Two bosons and an impurity in a one-dimensional trap

Two identical bosons A of mass 1 and an atom B of mass 3 move on a continuous line, each in a harmonic trap with ħ = ω = 1. Pairs repel by gδ(x − x′), with g(AA) = 3 and g(AB) = 1. E is the lowest level of even parity of the internal motion, without the centre of mass's ½.

Bounds are rounded outwards (lower ones down, upper ones up). Gaps come from the printed numbers.

In mass-scaled coordinates this is a plane oscillator, where a pair of reduced mass μ makes a δ line of strength γ = g√μ: 3√(1/2) = 2.1213 for AA and 1√(3/4) = 0.86603 for AB. Each ordering fills a wedge of angle φ, with cos²φ = (1/2) × (3/4)/1² = 3/8 (52.24°) for AAB and cos²φ = (3/4) × (3/4)/3² = 1/16 (75.52°) for ABA. Free levels are 1, 3, 3, 5, 5, 5, 7, 7, …, and hard cores on all three pairs give 1 + 180°/75.52° in ABA, so 1 ≤ E ≤ 3.384.

In the free state with (0, 0) quanta along and across AA, √π V = 2.1213 + 2 × 0.86603 ≈ 3.853, so first order estimates 1 + 3.853/√π = 3.174.

Weinstein weakens each line by letting it act on only n Hermite modes. With G their free resolvent, each negative eigenvalue of 1/γ + G(ε) is a level lifted above ε. Take ε = 2.04 and the mode exp(−x²/2), which leaves 1.54 for the motion across. On one line G = Γ(−0.52)/2Γ(−0.02) = 0.0351. Between lines √π G = Σⱼ C(2j, j) 4⁻ʲ cos²ʲφ/(2j + 1 − ε):
AA and AB: −1/1.04 + (3/16)/0.96 + (27/512)/2.96 + (135/8192)/4.96 + 0.00541/6.96 + …, so the whole series gives G = −0.4198
AB and the other AB: −1/1.04 + (1/32)/0.96 + (3/2048)/2.96 + 7.63×10⁻⁵/4.96 + 4.17×10⁻⁶/6.96 + …, so G = −0.5238.
On AA and the normalized sum of the AB modes (whose coupling to AA gains √2), 1/γ + G = [[0.4714 + 0.0351, −0.5937], [−0.5937, 1.1547 + 0.0351 − 0.5238]], with eigenvalues −0.013 and 1.19. Of one free level under 2.04, none can stay, so E ≥ 2.04. At 2.09, [[0.550, −0.550], [−0.550, 0.735]] lifts zero of one, too few.

Rayleigh–Ritz with polynomials in each wedge's polar coordinates gives upper bounds. Gaps are relative to the shift from 1, about 1.20.
n | trial functions | lower | upper | gap | time
1 | 6 | 2.04 | 2.22 | 15% | 80 ms
2 | 15 | 2.182 | 2.202 | 1.7% | 90 ms
4 | 45 | 2.1969 | 2.2007 | 0.32% | 0.10 s
8 | 91 | 2.1996 | 2.2007 | 0.092% | 0.13 s
16 | 191 | 2.20037 | 2.20069 | 0.027% | 0.26 s
32 | 305 | 2.20058 | 2.20069 | 0.0092% | 0.57 s
So 2.20058 ≤ E ≤ 2.20069. Eight modes give 1.703 without AA (whose trial ⟨V⟩ is 0.195) and 1.599 without AB (whose trial ⟨V⟩ is 0.445).

The same methods enclose the other low levels of this symmetry.
level | free | bounds (lower at n = 8) | all cores hard
second | 3 | [3.544350, 3.544437] | 1 + 180°/52.24° ≈ 4.446 in AAB
third | 3 | [4.0636, 4.0662] | 3 + 180°/75.52° ≈ 5.383 in ABA
fourth | 5 | [5.48106, 5.48128] | 3 + 180°/52.24° ≈ 6.446 in AAB
fifth | 5 | [5.898753, 5.898760] | 5 + 180°/75.52° ≈ 7.383 in ABA
sixth | 5 | [5.9687, 5.9729] | 1 + 360°/52.24° ≈ 7.891 in AAB

Scaling all couplings:
g(AA), g(AB) | lower at n = 16 | upper
0.3, 0.1 | 1.2023150 | 1.2023182
1.5, 0.5 | 1.78035 | 1.78049
6, 2 | 2.63125 | 2.63163
30, 10 | 3.21625 | 3.21636